Closed walks for free fermions on an infinite decorated chain of five sites per cell

Each site has one fermion mode, and the number of particles is free. H is the sum of h over all shifts of the site numbers by multiples of 5. Enclose the ground-state energy per cell, e₀, for
  (a) h = (−c₁†c₄ − c₁†c₆ − c₂†c₅ − c₂†c₈ − c₃†c₅ − c₄†c₅ − c₄†c₆ − c₄†c₁₀ + h.c.) − c₁†c₁ − c₂†c₂ + c₃†c₃ + c₄†c₄ − c₅†c₅
  (b) h = (−2c₁†c₄ − c₁†c₆ − c₂†c₅ − c₂†c₈ − 2c₃†c₅ − c₄†c₅ − 2c₄†c₆ − c₄†c₁₀ + h.c.) + c₁†c₁ + c₂†c₂ + 2c₄†c₄
  (c) h = (−c₁†c₄ − 2c₁†c₆ − c₂†c₅ − 2c₂†c₈ − 2c₃†c₅ − 2c₄†c₅ − c₄†c₆ − c₄†c₁₀ + h.c.)

Bounds, including intermediate ones, are rounded outwards (lower ones down, upper ones up). Percentages come from the rounded numbers as printed.

(a) Let T be the one-particle matrix, with traces per cell. Filling its negative levels gives e₀ = (tr T − S)/2, with S = tr |T|. S is bounded through the traces of powers of T, which are sums over closed walks. Here tr T = −1. Applied to each site's unit vector, T, T² and T³ give the nonzero amplitudes (with × marking repeats)
  site 1: {−1 ×5}, {1 ×8, 2, 3 ×2, 5}, {−13, −11 ×2, −10 ×2, −5 ×2, −4 ×3, −3 ×2, −2 ×2, −1 ×10}
  site 2: {−1 ×3}, {1 ×4, 2, 3}, {−8, −5, −4, −2 ×3, −1 ×8}
  site 3: {−1 ×2, 1}, {1 ×4, 3}, {−6, −4, −2 ×2, −1 ×7, 1, 3}
  site 4: {−1 ×4, 1}, {1 ×8, 2 ×2, 5}, {−10 ×2, −9 ×2, −4 ×2, −2 ×3, −1 ×7, 1, 3}
  site 5: {−1 ×5}, {1 ×6, 2 ×2, 5}, {−9 ×2, −8, −7, −6, −4, −3 ×2, −2 ×6, −1 ×4}
Their squared norms add up to tr T² = 5 + 3 + 3 + 5 + 5 = 21, tr T⁴ = 55 + 17 + 13 + 41 + 39 = 165 and tr T⁶ = 745 + 125 + 77 + 423 + 373 = 1743. By Hölder's inequality, √((tr T²)³/tr T⁴) ≤ S ≤ √(n tr T²) for n sites. That is √(21³/165) ≤ S ≤ √(5·21), or 7.4918 ≤ S ≤ 10.2470.

By the rows' sums of absolute values, every level has a size x between 0 and 5. Sum over the levels a polynomial that is nonnegative there, and whose only odd power is x:
  (x − 2)²(5 − x)(x + 9) = −x⁴ + 57x² − 196x + 180, so S ≤ (−165 + 57·21 + 180·5)/196 = 69/7 ≤ 9.8572
  (x² − 5x + 5)²(x² + 10x + 30) = x⁶ − 35x⁴ + 575x² − 1250x + 750, so S ≤ (1743 − 35·165 + 575·21 + 750·5)/1250 = 9.4344
  x(2x − 5)²(5 − x)(8x² + 80x + 225) = −32x⁶ + 1300x⁴ − 18125x² + 28125x, so S ≥ (32·1743 − 1300·165 + 18125·21)/28125 ≥ 7.8898
Finally, e₀ = (−1 − S)/2.

Hence −5.2172 ≤ e₀ ≤ −4.4449, a gap of 20% of the upper bound's depth below the spectrum's mean (at −1/2). A grid of wavevectors gives −5.021 (uncertified).

(b) Here tr T = 4. Applied to each site's unit vector, T, T² and T³ give the nonzero amplitudes
  site 1: {−2 ×2, −1 ×2, 1}, {−4 ×2, 1 ×2, 2 ×6, 4, 11}, {−40 ×2, −8, −6 ×2, −5 ×2, −4 ×5, −2 ×6, −1 ×2, 2 ×2, 8, 23}
  site 2: {−1 ×2, 1}, {−1 ×2, 1 ×2, 2 ×2, 3}, {−9, −7, −4, −2 ×5, −1, 1 ×2, 2, 3, 5}
  site 3: {−2, −1}, {−1, 1, 2 ×3, 5}, {−16, −8, −7, −4 ×2, −2 ×3, −1 ×2, 1, 2, 3, 4}
  site 4: {−2 ×2, −1 ×2, 2}, {−4 ×2, −2 ×2, 1 ×2, 2 ×4, 5 ×2, 14}, {−40 ×2, −24 ×2, −5 ×2, −4 ×4, −2 ×3, −1, 1, 3 ×2, 4, 16 ×2, 48}
  site 5: {−2, −1 ×3}, {−2 ×2, −1, 1 ×3, 2 ×3, 4, 7}, {−24 ×2, −16, −9, −5 ×2, −2 ×3, −1 ×2, 1, 2 ×2, 5, 8}
So tr T² = 11 + 3 + 5 + 14 + 7 = 40, tr T⁴ = 195 + 21 + 39 + 304 + 89 = 648 and tr T⁶ = 4093 + 207 + 445 + 7330 + 1651 = 13726. By Hölder's inequality, √(40³/648) ≤ S ≤ √(5·40), or 9.9380 ≤ S ≤ 14.1422.

Now x ≤ 8:
  (2x − 5)²(8 − x)(x + 13) = −4x⁴ + 491x² − 2205x + 2600, so S ≤ (−4·648 + 491·40 + 2600·5)/2205 ≤ 13.6273
  (x² − 7x + 10)²(x² + 14x + 59) = x⁶ − 68x⁴ + 2211x² − 6860x + 5900, so S ≤ (13726 − 68·648 + 2211·40 + 5900·5)/6860 ≤ 12.7700
  x(x − 4)²(8 − x)(x² + 16x + 72) = −x⁶ + 104x⁴ − 3712x² + 9216x, so S ≥ (13726 − 104·648 + 3712·40)/9216 ≥ 10.2879
Finally, e₀ = (4 − S)/2.

Hence −4.3850 ≤ e₀ ≤ −3.1439, a gap of 24% of the upper bound's depth below the spectrum's mean (at 2). A grid of wavevectors gives −4.064.

(c) Here tr T = 0. Applied to each site's unit vector, T, T² and T³ give the nonzero amplitudes
  site 1: {−2 ×2, −1 ×2}, {1 ×3, 2 ×5, 3, 4 ×2, 10}, {−32 ×2, −18 ×2, −8 ×3, −7 ×2, −6 ×4, −4 ×6, −3, −2 ×3, −1}
  site 2: {−2, −1}, {1, 2 ×2, 4, 5}, {−18, −14, −8, −4 ×3, −3, −2 ×3, −1}
  site 3: {−2 ×2}, {2 ×3, 4, 8}, {−28, −18, −6, −4 ×6, −2 ×2}
  site 4: {−2, −1 ×3}, {1, 2 ×6, 3 ×2, 4, 7}, {−27, −18 ×3, −8, −7 ×2, −6, −4 ×7, −3, −2 ×3}
  site 5: {−2 ×2, −1 ×2}, {1, 2 ×4, 3, 4, 10}, {−28, −27, −18, −14, −6 ×4, −4 ×5, −3, −2 ×3}
So tr T² = 10 + 5 + 8 + 7 + 10 = 40, tr T⁴ = 164 + 50 + 92 + 108 + 142 = 556 and tr T⁶ = 3248 + 654 + 1248 + 2032 + 2278 = 9460. By Hölder's inequality, √(40³/556) ≤ S ≤ √(5·40), or 10.7288 ≤ S ≤ 14.1422.

Now x ≤ 6:
  (2x − 5)²(6 − x)(x + 11) = −4x⁴ + 339x² − 1445x + 1650, so S ≤ (−4·556 + 339·40 + 1650·5)/1445 ≤ 13.5544
  (x² − 6x + 8)²(x² + 12x + 44) = x⁶ − 48x⁴ + 1200x² − 3456x + 2816, so S ≤ (9460 − 48·556 + 1200·40 + 2816·5)/3456 ≤ 12.9781
Finally, e₀ = −S/2.

Hence −6.4891 ≤ e₀ ≤ −5.3644, a gap of 21% of the upper bound's depth below the spectrum's mean (at 0). A grid of wavevectors gives −6.201.